Thermal correlation of the spin-½ Heisenberg antiferromagnet on the dual bow-tie lattice at T = 8

The infinite dual bow-tie lattice has sites A, B and C in each cell (x,y). The bonds are A–B, A–B(1,0), A–C(0,−1), B–C, B–C(−1,0) and their translates, where a bare letter means cell 0. Each site has Pauli matrices σ = (X, Y, Z), and H is the sum of σᵢ·σⱼ over bonds. Bound ⟨Z₁Z₂⟩, where spin 1 is on A and spin 2 is on B, in any equilibrium state at temperature T = 8 that has all of H's symmetries.

Bounds are rounded outwards (lower ones down, upper ones up), unless marked "about". Gaps come from the printed numbers.

In equilibrium no local operator a can lower the free energy, which gives the energy–entropy balance ⟨a†[H,a]⟩/T ≥ ⟨a†a⟩ ln(⟨a†a⟩/⟨aa†⟩). The right side is convex, and so at least its tangent (1 + t)⟨a†a⟩ − c⟨aa†⟩ whenever c ≥ eᵗ.

Number the nearby sites 3 = B(1,0), 4 = C(0,−1), 5 = A(−1,0), 6 = C, 7 = C(−1,0). Then [H, Z₁] = −2iY₁X₂ + 2iX₁Y₂ − 2iY₁X₃ + 2iX₁Y₃ − 2iY₁X₄ + 2iX₁Y₄, and so on. Symmetry, with complex conjugation, reduces the averages needed below to m₁ = ⟨Z₁Z₂⟩, m₂ = ⟨Z₁Z₅⟩, m₃ = ⟨Z₁Z₆⟩, m₄ = ⟨Z₁Z₇⟩, m₅ = ⟨Z₁Z₄⟩, m₆ = ⟨Z₂Z₃⟩ and m₇ = ⟨Z₂Z₄⟩. Each inequality is scaled to whole numbers.

For a lower bound:
a = X₂ − X₁ − iY₁Z₂ + iZ₁Y₂ has ⟨a†a⟩ = 4 − 12m₁, ⟨aa†⟩ = 4 + 4m₁ and ⟨a†[H,a]⟩ = 16 − 96m₁ + 12m₂ + 12m₃ + 12m₄ − 12m₅ + 12m₆ + 12m₇, and with t = 3/2, c = 9/2 gives 20 + 72m₁ + 3m₂ + 3m₃ + 3m₄ − 3m₅ + 3m₆ + 3m₇ ≥ 0.
The positive operator (1 − X₁X₆)(1 − Y₁Y₆) gives 1 − 3m₃ ≥ 0.
The positive operator (1 − X₁X₅)(1 − Y₁Y₅) gives 1 − 3m₂ ≥ 0.
The positive operator (1 − X₂X₄)(1 − Y₂Y₄) gives 1 − 3m₇ ≥ 0.
The positive operator (1 − X₂X₃)(1 − Y₂Y₃) gives 1 − 3m₆ ≥ 0.
Added with weights 1, 1, 1, 1, 1, these make 24 + 72m₁ + 3m₄ − 3m₅ ≥ 0. As no m exceeds 1 in size, m₁ ≥ −5/12, about −0.417.

For an upper bound:
a = X₂ has ⟨a†a⟩ = 1, ⟨aa†⟩ = 1 and ⟨a†[H,a]⟩ = −16m₁, and with t = 0, c = 1 gives −m₁ ≥ 0.
So m₁ ≤ 0.

Imposing this for every a on k connected sites, at 12 equally spaced t up to ±1.1, with stationarity and positive density matrices on k + 1 sites, is a semidefinite program. Gaps are relative to the size of a 14-site cluster's uncertified −0.13.
k | shapes of k sites | unknown averages | m₁ ≥ | m₁ ≤ | gap | time
1 | 2 | 2 | −1.000 | 0.003 | 772% | 0.1 s
2 | 2 | 7 | −0.332 | −0.066 | 205% | 0.2 s
3 | 5 | 51 | −0.235 | −0.084 | 116% | 2 s

At k = 3, the range is [−0.556, 0.334] without the balance inequalities, [−0.556, −0.083] with only the negative t, [−0.235, −0.070] with only the positive t, and [−0.236, −0.083] with four t up to ±0.9. Leaving out stationarity changes neither end by as much as 0.001. At other temperatures, with the t spaced to suit, it is [−0.037, −0.028] at T = 32, [−0.087, −0.052] at T = 16, [−0.502, −0.107] at T = 4 and [−0.556, −0.104] at T = 2.